Bounds on the magnetization of the infinite-U Hubbard model on a chain with hexagons and four sites per cell at n = 1/2

Spin-½ electrons move on an infinite one-dimensional lattice with sites A, B, C and D in each cell, and the operators c are projected so that no site is doubly occupied. Each cell's bonds, with the far end's cell offset in brackets, are of four types:
  α: A–B
  β: B–C
  γ: C–D
  δ: A–C(1), C–A(1)
Coordination numbers are 3 for A, 2 for B, 4 for C, and 1 for D.

  H = −Σ_bonds t T_ij,

with T_ij = Σ_σ (c†_iσ c_jσ + h.c.) and n_i = n_i↑ + n_i↓. Here t = 1. There are n = 1/2 electrons per site, or 2 per cell. Let m be twice the total Sᶻ per site, and e(m) the lowest energy per site at that m. How large can m be in a ground state, with and without a field term −b m?

Bounds are rounded outwards (lower ones down, upper ones up), and the lines' intercepts down. Percentages come from the printed numbers.

Lower bounds come from Anderson's argument. In a symmetry-averaged state equivalent terms have equal means, so one cell of H − μ Σ n_i − 2bSᶻ has the same mean as any cluster operator h with the same total coefficient for each type of term. That mean is at least the lowest level of h over all particle numbers. The coefficients are optimized on the sites A0 B0 C0 D0 A1, and then on A0 B0 C0 A1 B1 C1 D1 A2 C2, there with T_ij and S_i·S_j allowed on further pairs (S_i the spin at i), in 8 s a point. Sites are named by position, so B1 is site B of cell 1. Upper bounds are from matrix-product states of bond dimension up to 56. The gap between the two is given relative to the energy 0.671 that the lowest trial state gains over uncorrelated sites, filled at random. These have energy 0.

At m = 1/8, with sites numbered from 1 as listed, the coefficients on five sites, at μ = −0.005 and b = 0.018, round to
  h = −T_12 − T_23 − T_34 − 2 T_35 − 0.005 n_1 + 0.01 n_5 + 0.005 n_2 + 0.005 n_3 + 0.005 n_4 + 0.003 Sᶻ_1 − 0.039 Sᶻ_5 − 0.036 Sᶻ_2 − 0.036 Sᶻ_3 − 0.036 Sᶻ_4.
With 0, 1, 2, … electrons the lowest levels are about 0.00, −2.50, −3.419, −3.419, −2.53, −0.06. The proved minimum gives e ≥ [−3.4193 − 0.005 × 2 + 0.018 × 0.5]/4 ≥ −0.856.

At m = 3/8, the coefficients on five sites, at μ = −0.018 and b = 0.023, round to
  h = −T_12 − T_23 − T_34 − 2 T_35 − 0.014 n_1 + 0.032 n_5 + 0.018 n_2 + 0.018 n_3 + 0.018 n_4 − 0.023 Sᶻ_1 − 0.023 Sᶻ_5 − 0.046 Sᶻ_2 − 0.046 Sᶻ_3 − 0.046 Sᶻ_4.
The levels are about 0.00, −2.49, −3.397, −3.397, −2.51, −0.02. The proved minimum gives e ≥ [−3.3973 − 0.018 × 2 + 0.023 × 1.5]/4 ≥ −0.850.

The table's other lower bounds, including all those on 9 sites, come from separate certificates that are not shown. Unless stated otherwise, what follows uses the better lower bound in each row. Full polarization is m = 1/2. Each certificate holds at every m, as a line of slope b below e(m).
m | lower bound, 5 sites | lower bound, 9 sites | upper bound | gap | the better bound's line
0 | −0.856 | −0.720 | −0.670 | 7.5% | −0.72
1/8 | −0.856 | −0.719 | −0.671 | 7.2% | −0.721 + 0.016m
1/6 | −0.855 | −0.718 | −0.670 | 7.2% | −0.725 + 0.037m
1/4 | −0.853 | −0.713 | −0.671 | 6.3% | −0.734 + 0.083m
1/3 | −0.851 | −0.704 | −0.670 | 5.1% | −0.746 + 0.125m
3/8 | −0.850 | −0.699 | −0.670 | 4.3% | −0.759 + 0.159m
1/2 | −0.847 | −0.674 | −0.668 | 0.89% | –
At full polarization any large enough b will do, so no line is listed.

Without a field, no line may lie above a trial energy at the ground state's m. Here the state with m = 1/8 reaches −0.671, and the table's lines give no useful limit on m. By convexity and spin reversal e(0) is the minimum, so full polarization costs at most −0.668 + 0.720 = 0.052 per site. These bounds do not show that it costs anything.

In a field, m minimizes e − bm. A line a + sm and a trial value Φ of e − bm then require a + (s − b)m ≤ Φ.
  At b = 0.12 the state with m = 1/2 reaches −0.728, so m ≥ (−0.728 + 0.721)/(0.016 − 0.12) ≥ 0.06.
  At b = 0.04, 0.06 or 0.1 the table's lines give no useful limit on m.

Convexity also brackets the field that holds a given m between chords (lower limits under 0.01 are left out):
  m = 1/8: b ≤ (−0.668 + 0.719)/0.375 ≤ 0.14
  m = 1/6: b ≤ (−0.668 + 0.718)/(1/3) ≤ 0.15
  m = 1/4: b ≤ (−0.668 + 0.713)/0.25 ≤ 0.18
  m = 1/3: b ≤ (−0.668 + 0.704)/(1/6) ≤ 0.22
  m = 3/8: b ≤ (−0.668 + 0.699)/0.125 ≤ 0.25